Ground-state bootstrap of a double well coupled to three harmonic modes

On the whole of ℝ⁴, with ħ = 1, H = ½(p_x² + p_y² + p_z² + p_w²) + V and
  V = 0.25(x² − 2)² + (y − x/2)² + 3(z − y)² + 0.25(w − x)².
Bound the ground energy E₀ on both sides.

Bounds, including derived ones, are rounded outwards (lower ones down, upper ones up). Widths and growth factors come from the printed numbers, and keep two significant digits.

Expanded, V = 0.25x⁴ − 0.5x² − xy − 0.5xw + 4y² − 6yz + 3z² + 0.25w² + 1. The ground state is invariant under (x, y, z, w) → (−x, −y, −z, −w). The partial derivatives of V are
  V_x = x³ − x − y − 0.5w
  V_y = −x + 8y − 6z
  V_z = −6y + 6z
  V_w = −0.5x + 0.5w
Stationarity, ⟨[H, O]⟩ = 0, gives
  O = xp_x: ⟨p_x²⟩ = ⟨x⁴⟩ − ⟨x²⟩ − ⟨xy⟩ − 0.5⟨xw⟩
  O = yp_y: ⟨p_y²⟩ = −⟨xy⟩ + 8⟨y²⟩ − 6⟨yz⟩
  O = zp_z: ⟨p_z²⟩ = −6⟨yz⟩ + 6⟨z²⟩
  O = wp_w: ⟨p_w²⟩ = −0.5⟨xw⟩ + 0.5⟨w²⟩
  O = xp_y − yp_x: −⟨x³y⟩ − ⟨x²⟩ + 9⟨xy⟩ − 6⟨xz⟩ + ⟨y²⟩ + 0.5⟨yw⟩ = 0
  O = xp_z − zp_x: −⟨x³z⟩ − 6⟨xy⟩ + 7⟨xz⟩ + ⟨yz⟩ + 0.5⟨zw⟩ = 0
So E₀ = ⟨ε⟩, with ε = 0.75x⁴ − x² − 2xy − xw + 8y² − 12yz + 6z² + 0.5w² + 1.

Every state has ⟨O†O⟩ ≥ 0, and the ground state also has ⟨O†[H, O]⟩ ≥ 0, as O cannot lower its energy. For O = ∂_x + W, with a polynomial W, these are ⟨P⟩ ≥ 0 and ⟨N⟩ ≥ 0, where
  P = xV_x + W² − W_x, N = ½V_xx − 2WV_x + 0.5|∇W|², and likewise in the other variables.

From below:
  O = ∂_x + 0.78x − 0.38y − 0.19z − 0.37w: P₁ = x⁴ − 0.3916x² − 1.5928xy − 0.2964xz − 1.0772xw + 0.1444y² + 0.1444yz + 0.2812yw + 0.0361z² + 0.1406zw + 0.1369w² − 0.78
  O = ∂_y − 0.38x + 2.3y − 1.3z − 0.08w: P₂ = 0.1444x² − 2.748xy + 0.988xz + 0.0608xw + 13.29y² − 11.98yz − 0.368yw + 1.69z² + 0.208zw + 0.0064w² − 2.3
  O = ∂_z − 0.19x − 1.3y + 1.9z − 0.07w: P₃ = 0.0361x² + 0.494xy − 0.722xz + 0.0266xw + 1.69y² − 10.94yz + 0.182yw + 9.61z² − 0.266zw + 0.0049w² − 1.9
  O = ∂_w − 0.37x − 0.08y − 0.07z + 0.55w: P₄ = 0.1369x² + 0.0592xy + 0.0518xz − 0.907xw + 0.0064y² + 0.0112yz − 0.088yw + 0.0049z² − 0.077zw + 0.8025w² − 0.55
  ε − 0.5P₁ − 0.5P₂ − 0.5P₃ − 0.5P₄ = 0.25x⁴ − 0.9629x² − 0.1062xy − 0.0107xz − 0.0516xw + 0.4346y² − 0.6178yz − 0.0036yw + 0.3295z² − 0.0028zw + 0.02465w² + 3.765
This equals 2.7 + Σ vᵀGv, where the positive pivots of G's Gaussian elimination show that it is a sum of squares:
  v = (x², 1), G = [0.25, −0.50845; −0.50845, 1.065], pivots ≈ 0.25, 0.031
  v = (w, z, y, x), G = [0.02465, −0.0014, −0.0018, −0.0258; −0.0014, 0.3295, −0.3089, −0.00535; −0.0018, −0.3089, 0.4346, −0.0531; −0.0258, −0.00535, −0.0531, 0.054], pivots ≈ 0.025, 0.33, 0.14, 8.1×10⁻⁴
Hence E₀ ≥ 2.7.

Give weight 1 to x and weight 2 to y, z, w and each momentum. Both conditions, for all O up to a total weight, and stationarity, for products of two such O, form a semidefinite program in the moments. Its least and greatest ⟨H⟩ bound E₀, and its duals are checked exactly. The width between the bounds is relative to the zero-point energy, E₀ − min V ≈ 3.50.

constraints | free moments | lower | upper | width | seconds
⟨V⟩ with position moments only | 11 | 0 | none | — | 0.01
weight 2, without ⟨O†[H, O]⟩ ≥ 0 | 8 | 2.90 | none | — | 0.02
weight 2 (10 operators) | 8 | 2.90 | 3.66 | 0.22 | 0.03
weight 3 (18 operators) | 24 | 3.433 | 3.66 | 0.065 | 0.06
weight 4 (54 operators) | 62 | 3.50405 | 3.5058 | 5.0×10⁻⁴ | 2
weight 5 (90 operators) | 172 | 3.5042513 | 3.5042614 | 2.9×10⁻⁶ | 14

Trial states give E₀ ≤ 4.00 (Hartree product) and E₀ ≤ 3.5042547 (26 oscillator states a variable). The bootstrap's upper bound passes the first at weight 2.

With constraints left out at weight 4, each bound's distance from the opposite end of the best interval, [3.5042513, 3.5042547], grows by the factor in brackets:

restriction | lower | upper
momenta appear in no product | 3.36 (×700) | 3.66 (×100)
no O above weight 2 mixes variables | 3.484 (×99) | 3.576 (×46)
⟨O†O⟩ only without momenta | 2.66 (×4100) | 3.570 (×42)
⟨O†[H, O]⟩ ≥ 0 only to weight 3, stationarity kept | 3.433 (×350) | 3.66 (×100)
no O of weight 4 acts on z | 3.5013 (×14) | 3.542 (×24)

The same constraints bound other means. The further columns are uncertified.

mean of | certified at weight 4 | a loose optimum at weight 2, without ⟨O†[H, O]⟩ ≥ 0 | Hartree product state
x² | [1.2090, 1.2157] | 2.03 | 1.43
y² | [0.5150, 0.5174] | 0.70 | 0.46
z² | [0.5721, 0.5745] | 0.76 | 0.48
w² | [1.492, 1.503] | 2.21 | 1.82
xy | [0.4761, 0.4802] | 0.86 | 0.56
zw | [0.4059, 0.4109] | 0.77 | 0.56
yw | [0.4106, 0.4155] | 0.78 | 0.56
x⁴ | [2.772, 2.793] | 4.12 | 3.40
p_x² | [0.6457, 0.6506] | 0.41 | 0.85

O = x + 0.35y + 0.36z + 0.74w − 0.09x³ has zero mean, ⟨O[H, O]⟩ ≤ 0.6745 and ⟨O²⟩ ≥ 3.8574, so E₁ − E₀ ≤ 0.175 (diagonalization gives 0.155). The variance of x is at least 1.209, so the dipole sum rule makes its polarizability at least 4 × 1.209² ≥ 5.846. The harmonic approximation min V + ½Σω, with min V ≈ 0 and ω ≈ 0.66, 0.91, 2.25, 3.63, gives 3.725, which is provably too high.